How a Zeeman field on S polarizes the rest of SH₂F⁺

SH₂F⁺ has the mirror plane yz, with z pointing from S to F and the SH₂ bisector tilted by ω from −z towards +y. It has S–H = 1.38 Å, S–F = 1.58 Å, ∠HSH = 94° and ω = 77°. Ĥ is the Coulomb Hamiltonian of 14 electrons (12 more are frozen) in 10 orbitals: 6a′² 7a′² 8a′² 2a″² 9a′² 3a″² 10a′² of Hartree–Fock (RHF) in cc-pVDZ, and the 3 virtual combinations closest to the STO-3G space. Its rounded integrals define a finite-basis problem, not the continuum one. Energies are in Eh, with totals counted from E(RHF) = −497.767 Eh. The Fock levels are 6a′ −1.923 (86% on F), 7a′ −1.333 (65% on S), 8a′ −1.012 (66% on F), 2a″ −1.011 (58% on F), 9a′ −0.973 (78% on F), 3a″ −0.876 (39% on F), 10a′ −0.791 (69% on S), 11a′ −0.036 (68% on S), 4a″ 0.022 (53% on H) and 12a′ 0.099 (55% on H). Percentages are uncertified weights of orbitals on sets of like atoms and, below, of vectors in excitations i → a of the RHF determinant (only the largest are listed).

ψ is the lowest of 2528 ¹A′ states (in Cs), with energy E₀. Let O_b be the valence spin S_z on atom b, in Löwdin-orthogonalized projections of the valence STO-3G functions. Adding −εO_a to Ĥ, where a is S, changes ⟨O_b⟩ by εR_b to first order. Bound R_b, first when b is one of the H atoms, 1 bond away. Bounds are rounded outwards. Widths are taken from the printed bounds; other table entries, intermediate steps and diagnostics use unrounded values.

As an exception, the self-response's ratio to the uncoupled one comes from the printed numbers. Its range is rounded outwards.

R_b = 2⟨f|K⁻¹|g⟩, where K = Ĥ − E₀, and f and g are O_aψ and O_bψ, both triplets. An untimed diagonalization, then verified, supplies ψ and the gap in K ⪰ Δ for each symmetry in which f has a part:
symmetry | states | lowest state | Δ | f consists of | ‖f‖ | ‖g‖ | ⟨f, g⟩
³A′ | 3444 | 83% 10a′ → 11a′ | 0.301 | 17% 3a″ → 4a″ and 17% 7a′ → 12a′ | 0.6662 | 0.2763 | −0.1496

For any x and y, with residuals r = f − Kx and s = g − Ky, J = ⟨f, y⟩ + ⟨x, s⟩ is off by ⟨r|K⁻¹|s⟩. As ‖2K⁻¹ − 1/Δ‖ ≤ 1/Δ, R_b lies in 2J + (⟨r, s⟩ ± ‖r‖‖s‖)/Δ (Barnsley–Robinson). With x = y = 0 this is (−0.1496 ± 0.6662×0.2763)/0.301 ≈ [−1.11, 0.12]. Taking x = f/ω, with f's mean excitation energy ω = 0.541, and y likewise, gives −0.6008 + (−0.01920 ± 0.3237×0.09829)/0.301 ≈ [−0.78, −0.55]. Later rows make J stationary in larger spaces: the span of O_cψ over all atoms c, or excitations of the determinant. Widths are relative to the uncertified R_b = −0.648.
x and y | dimension | ms | 2J | centre shift | ± | R_b | relative width | R_a
x = y = 0 | 0 | 43 | 0 | −0.497 | 0.611 | [−1.11, 0.12] | 190% | [0.00, 2.95]
x ∝ f, y ∝ g | 1 | 67 | −0.601 | −0.064 | 0.106 | [−0.78, −0.55] | 35% | [1.64, 2.34]
span of all O_cψ | 2 | 60 | −0.602 | −0.065 | 0.097 | [−0.77, −0.56] | 32% | [1.66, 2.26]
singles | 12 | 140 | −0.557 | −0.258 | 0.307 | [−1.13, −0.50] | 97% | [1.61, 3.02]
up to doubles | 145 | 180 | −0.562 | −0.255 | 0.294 | [−1.12, −0.52] | 93% | [1.63, 2.99]
up to triples | 805 | 170 | −0.646 | −0.0112 | 0.013 | [−0.671, −0.644] | 4.2% | [1.858, 1.916]
up to quadruples | 2086 | 670 | −0.647 | −0.0067 | 0.0075 | [−0.662, −0.646] | 2.5% | [1.861, 1.896]
up to quintuples | 3154 | 1500 | −0.6482796 | −0.0000295 | 0.0000336 | [−0.648343, −0.648275] | 0.010% | [1.86425, 1.86440]

The 2 vectors made from the correlated ψ give an interval 2.9 times narrower than the 145 excitations of the determinant.

For all atoms, beside the uncertified sum over uncoupled RHF orbitals:
b | bonds from S | ⟨f, g⟩ | uncoupled | x ∝ f, y ∝ g | span of all O_cψ | up to quintuples | first of all the trial spaces to fix the sign
S | 0 | 0.4438 | 0.655 | [1.64, 2.34] | [1.66, 2.26] | [1.86425, 1.86440] | x ∝ f, y ∝ g
F | 1 | −0.1445 | −0.194 | [−0.89, −0.41] | [−0.85, −0.40] | [−0.567740, −0.567669] | x ∝ f, y ∝ g
H (×2) | 1 | −0.1496 | −0.231 | [−0.78, −0.55] | [−0.77, −0.56] | [−0.648343, −0.648275] | x ∝ f, y ∝ g

The signs provably alternate with the number of bonds. By the best bounds on R_a, the self-response is 2.84 to 2.85 times the uncoupled one.